How many s, p, d, f and g electrons does Fm⁸⁺ have?

The fermium ion Fm⁸⁺ has 92 electrons and a fixed nucleus, with H = Σᵢ(−½∇ᵢ² − 100/rᵢ) + W (continuum, nonrelativistic, atomic units), where W sums 1/rᵢⱼ over 4186 pairs. Let n count the electrons with orbital angular momentum l. Bound ⟨n⟩ in an exact ground state, of energy E.

Bounds are rounded outwards (lower ones down, upper ones up). The gap and percentages come from the printed numbers.

The Hartree–Fock determinant [Xe] 4f¹⁴ 5d¹⁰ 5f⁹ 6s² 6p³ ⁹H gives E ≤ −31266. So for any number t, a lower bound L on H + tn gives, in the ground state, t⟨n⟩ ≥ L − E ≥ L + 31266. Smearing the 92 electrons to Gaussians of width s lowers their repulsion, and their difference from a screening charge (charges q shaped like exp(−r²/a²)) has a positive Coulomb energy. Dropping that square gives Onsager's inequality W ≥ Σᵢu(rᵢ) − D, with u(r) = maxₛ[Σq erf(r/√(a² + s²))/r − 1/(√(2π)s)] and D = ΣΣqq′/√(π(a² + a′²)). That leaves independent electrons, whose lowest levels we add up. At t = 0, (q, a) = (3.4, 0.02), (14.1, 0.072), (36, 0.22), (37.6, 0.65) gives D ≤ 11735.80 (the unrounded sum of self-energies near 231, 1102, 2350, 868 and cross terms near 724, 625, 222, 2474, 915, 2226). At a few radii, with one term for each Gaussian and the smeared electron's self-energy last, adding the terms as rounded:

r | best s | u(r) | screened charge 100 − ru
0.01 | 0.011 | 158 + 217 + 184 + 65 − 36 = 588 | 94.1
0.03 | 0.016 | 102 + 204 + 183 + 65 − 25 = 529 | 84.1
0.1 | 0.034 | 34.0 + 130.3 + 170.9 + 64.7 − 11.7 = 388.2 | 61.2
0.3 | 0.081 | 11.3 + 47.0 + 111.6 + 60.5 − 4.9 = 225.5 | 32.4
1 | 0.29 | 3.40 + 14.10 + 36.00 + 35.84 − 1.38 = 87.96 | 12.0
3 | 1.2 | 1.13 + 4.70 + 11.99 + 12.51 − 0.33 = 30.00 | 10.0

Lower bounds on the filled levels of −½∇² − 100/r + u are 1s² −4426.89, 2s² −789.92, 2p⁶ −768.54, 3s² −209.81, 3p⁶ −198.73, 3d¹⁰ −177.45, 4s² −58.96, 4p⁶ −53.58, 4d¹⁰ −43.34, 4f¹⁴ −29.06, 5s² −16.57, 5p⁶ −14.33, 5d¹⁰ −10.30, 6s² −5.91, 5f¹² −5.40, so E ≥ −20009.74 − 11735.80 ≥ −31746. That gap, 480 or 1.5% of the upper bound's size, gets divided by t, so t can't be small, while a large t distorts the atom.

The term tn shifts every level of one l by t, so t > 0 bounds the count from below and t < 0 from above. Each time the screening is refitted and the levels are refilled. An l that the determinant leaves empty is only lowered. The table has the best t of a round series, and, if that gives information, a smaller and a larger one.

l | t | L | count
s | 100 | −31011 | ≥ 2.5
s | 200 | −30411 | ≥ 4.2
s | 500 | −29192 | ≥ 4.1
s | −20 | −32149 | ≤ 44.2
s | −50 | −33213 | ≤ 39.0
s | −100 | −35512 | ≤ 42.5
p | 100 | −30158 | ≥ 11.0
p | 200 | −28958 | ≥ 11.5
p | 500 | −27075 | ≥ 8.3
p | −20 | −32497 | ≤ 61.6
p | −50 | −33982 | ≤ 54.4
p | −100 | −37035 | ≤ 57.7
d | 20 | −31284 | ≥ −0.9 (no information)
d | 50 | −30705 | ≥ 11.2
d | 100 | −30202 | ≥ 10.6
d | −20 | −32598 | ≤ 66.6
d | −50 | −34185 | ≤ 58.4
d | −100 | −37451 | ≤ 61.9
f | 20 | −31447 | ≥ −9.1 (no information)
f | 50 | −31213 | ≥ 1.0
f | 100 | −31213 | ≥ 0.5
f | −20 | −32438 | ≤ 58.6
f | −50 | −33815 | ≤ 51.0
f | −100 | −36678 | ≤ 54.2
g | −20 | −32068 | ≤ 40.1
g | −50 | −33085 | ≤ 36.4
g | −100 | −35629 | ≤ 43.7

With the s levels raised by 200, (q, a) = (3.4, 0.02), (13.6, 0.072), (34.5, 0.21), (39.6, 0.66) gives D ≤ 11546.19 and, per electron, the lower bounds 1s² −4231.38, 2p⁶ −772.25, 2s² −593.41, 3p⁶ −201.45, 3d¹⁰ −180.22, 4p⁶ −56.02, 4d¹⁰ −45.80, 4f¹⁴ −31.50, 5p⁶ −15.37, 3s² −12.50, 5d¹⁰ −11.21, 5f¹⁴ −6.06, 6p⁴ −5.38, so H + tn ≥ −18864.78 − 11546.19 ≥ −30411. Compared with t = 0, the filling has 2 more in 5f and 4 more in 6p, with 2 fewer in 4s, 2 fewer in 5s and 2 fewer in 6s. Hence the s count is ≥ (−30411 + 31266)/200 ≥ 4.2.

With the p levels lowered by 50, (q, a) = (4.4, 0.023), (17.8, 0.088), (40.3, 0.27), (26.1, 1.7) gives D ≤ 9965.75 and, per electron, the lower bounds 1s² −4454.48, 2p⁶ −844.70, 2s² −816.00, 3p⁶ −273.24, 3s² −234.31, 3d¹⁰ −202.18, 4p⁶ −125.95, 5p⁶ −82.10, 4s² −81.29, 4d¹⁰ −65.90, 6p⁶ −65.17, 7p⁶ −57.50, 8p⁶ −54.10, 9p⁶ −52.61, 4f¹⁴ −51.94, 10p² −51.83, so H + tn ≥ −24016.00 − 9965.75 ≥ −33982. Compared with t = 0, the filling has 6 more in 6p, 6 more in 7p, 6 more in 8p, 6 more in 9p and 2 more in 10p, with 2 fewer in 5s, 10 fewer in 5d, 12 fewer in 5f and 2 fewer in 6s. Hence the p count is ≤ (−33982 + 31266)/(−50) ≤ 54.4.

With the f levels raised by 50, (q, a) = (4.1, 0.022), (18, 0.083), (29.3, 0.27), (39.6, 0.78) gives D ≤ 10356.01 and, per electron, the lower bounds 1s² −4452.01, 2s² −816.14, 2p⁶ −794.43, 3s² −234.93, 3p⁶ −224.01, 3d¹⁰ −203.28, 4s² −75.80, 4p⁶ −70.58, 4d¹⁰ −60.94, 5s² −24.38, 5p⁶ −21.94, 5d¹⁰ −17.50, 6s² −8.08, 6p⁶ −7.12, 6d¹⁰ −5.46, 5g¹⁰ −5.40, so H + tn ≥ −20856.96 − 10356.01 ≥ −31213. Compared with t = 0, the filling has 10 more in 5g, 6 more in 6p and 10 more in 6d, with 14 fewer in 4f and 12 fewer in 5f. Hence the f count is ≥ (−31213 + 31266)/50 ≥ 1.0.

Taking the best rows, and that each count lies between 0 and 92:

l | determinant | certified
s | 2 + 2 + 2 + 2 + 2 + 2 | 4.2 to 39.0
p | 6 + 6 + 6 + 6 + 3 | 11.5 to 54.4
d | 10 + 10 + 10 | 11.2 to 58.4
f | 14 + 9 | 1.0 to 51.0
g | 0 | 0.0 to 36.4

The lower bounds account for 27.9 of the 92 electrons, or 30%. The table shows a positive mean count for s, p, d and f, and leaves that open for g.